Hyperradial lower bounds for the N–N–N trimer, with and without a three-body force

Three point particles, N–N–N (N is a nucleon with a spin-averaged force), are at rest in the continuum with no orbital angular momentum, symmetric in their positions. They have ħ²/2m = 20.735, and the model potential
v(r) = −71.9 exp(−r).
A three-body term W exp(−ρ²) depends on the hyperradius, ρ² = Σ|rᵢ − R|², where R is the centre of mass. Energies are in MeV and lengths in fm. Bound the ground-state energy E for W = −20, 0 and 8.

Bounds are rounded outwards (lower ones down, upper ones up), with Hall–Post levels rounded down and the K = 0 averages up. Gaps come from the printed numbers.

Pairs. With its coefficients rounded (the levels use them unrounded), an exact identity for the kinetic energy reads 27.65 (p₁₂² + p₁₃² + p₂₃²), with p₁₂ = (p₁ − p₂)/2 and likewise (Hall–Post). The pairs' lowest levels then give E ≥ 3 × (−2.162) = −6.486 for W ≥ 0, and a negative W can be added at its full depth.

The hyperradial bound. At fixed ρ, let U(ρ) be the lowest level of 20.735(ℒ² + 15/4)/ρ² + Σv, where the hyperangular Laplacian ℒ² is K(K + 4) on harmonics of degree K. Replacing that operator by U can only lower H, so E is above the lowest level of −20.735 d²/dρ² + U plus the three-body term. Truncating the harmonics would overestimate U. Instead, the harmonics left out lend their excess kinetic energy to the pairs, a share γ to each. With P the projector on those kept, v becomes the Schur complement [P(v + γ)⁻¹P]⁻¹ − γ, which underestimates U. Any fixed K fails far out. There one cuts a cap around each pair's collisions, with Neumann edges, and solves that pair alone, which holds for all larger ρ too. Below, the average over shapes is an uncertified overestimate of U, and the rest are lower bounds; a dash leaves it to the caps.
ρ | K = 0 average | K ≤ 6 | K ≤ 16 | K ≤ 36 | K ≤ 96 | caps
0.7 | 46.37 | 46.34 | 46.34 | 46.34 | 46.34 | −147.9
1 | −8.24 | −8.30 | −8.30 | −8.30 | −8.30 | −118.6
1.5 | −21.53 | −21.69 | −21.68 | −21.68 | −21.68 | −84.97
1.9 | −18.97 | −19.27 | −19.23 | −19.23 | −19.23 | −65.94
2.5 | −13.12 | – | −13.58 | −13.58 | −13.58 | −45.99
3.4 | −6.92 | – | −7.66 | −7.66 | −7.66 | −26.89
5 | −2.20 | – | −3.25 | −3.22 | −3.22 | −11.57
7 | −0.52 | – | – | −1.56 | −1.56 | −4.85
12 | 0.11 | – | – | – | −0.63 | −1.35
22 | 0.09 | – | – | – | −0.34 | −0.49
60 | 0.02 | – | – | – | – | −0.25
The well's bottom is at least −21.79, near ρ = 1.5. Concavity in v carries the bounds between grid points, and the radial problem uses a fine step function below them, or below the 15/4 term plus Σ min v where that is higher.

Lower bounds on E, each with its gap to the best upper bound (under Results), relative to that bound's size. Except for Hall–Post, a time covers only that row's new bounds on U, without the radial problem:
method | W = −20 | W = 0 | W = 8 | time
Hall–Post | −26.486 (333%) | −6.486 (18%) | −6.486 (22%) | 0.01 s
caps and min v | −71.1 (1061%) | −67.7 (1127%) | −66.4 (1151%) | 6.5 s
K ≤ 6 | −24.0 (292%) | −23.8 (331%) | −23.7 (346%) | 2.0 s
K ≤ 16 | −6.758 (10%) | −6.325 (15%) | −6.185 (17%) | 3.7 s
K ≤ 36 | −6.174 (0.85%) | −5.569 (0.94%) | −5.360 (0.98%) | 5.1 s
K ≤ 96 | −6.173 (0.83%) | −5.568 (0.92%) | −5.360 (0.98%) | 15 s
At W = 0 the hyperradial bound passes Hall–Post at K ≤ 16.

Temple's bound is not used, as ⟨H²⟩ was not available in closed form. Upper bounds ⟨H⟩ come from sums of correlated Gaussians, each timed from an already tuned start:
W | Gaussians | ⟨H⟩ | time
−20 | 16 | −6.122 | 0.5 s
−20 | 48 | −6.122 | 5.8 s
0 | 16 | −5.517 | 1.1 s
0 | 48 | −5.517 | 7.8 s
8 | 16 | −5.308 | 0.7 s
8 | 48 | −5.308 | 7.3 s

Results. The deepest pair is in [−0.2351, −0.2350]. For W = −20, −6.173 ≤ E ≤ −6.122 (the trial state's rms ρ is 3.26); a function of ρ alone reaches −5.63. For W = 0, −5.568 ≤ E ≤ −5.517 (the trial state's rms ρ is 3.43); a function of ρ alone reaches −4.99. For W = 8, −5.360 ≤ E ≤ −5.308 (the trial state's rms ρ is 3.50); a function of ρ alone reaches −4.77.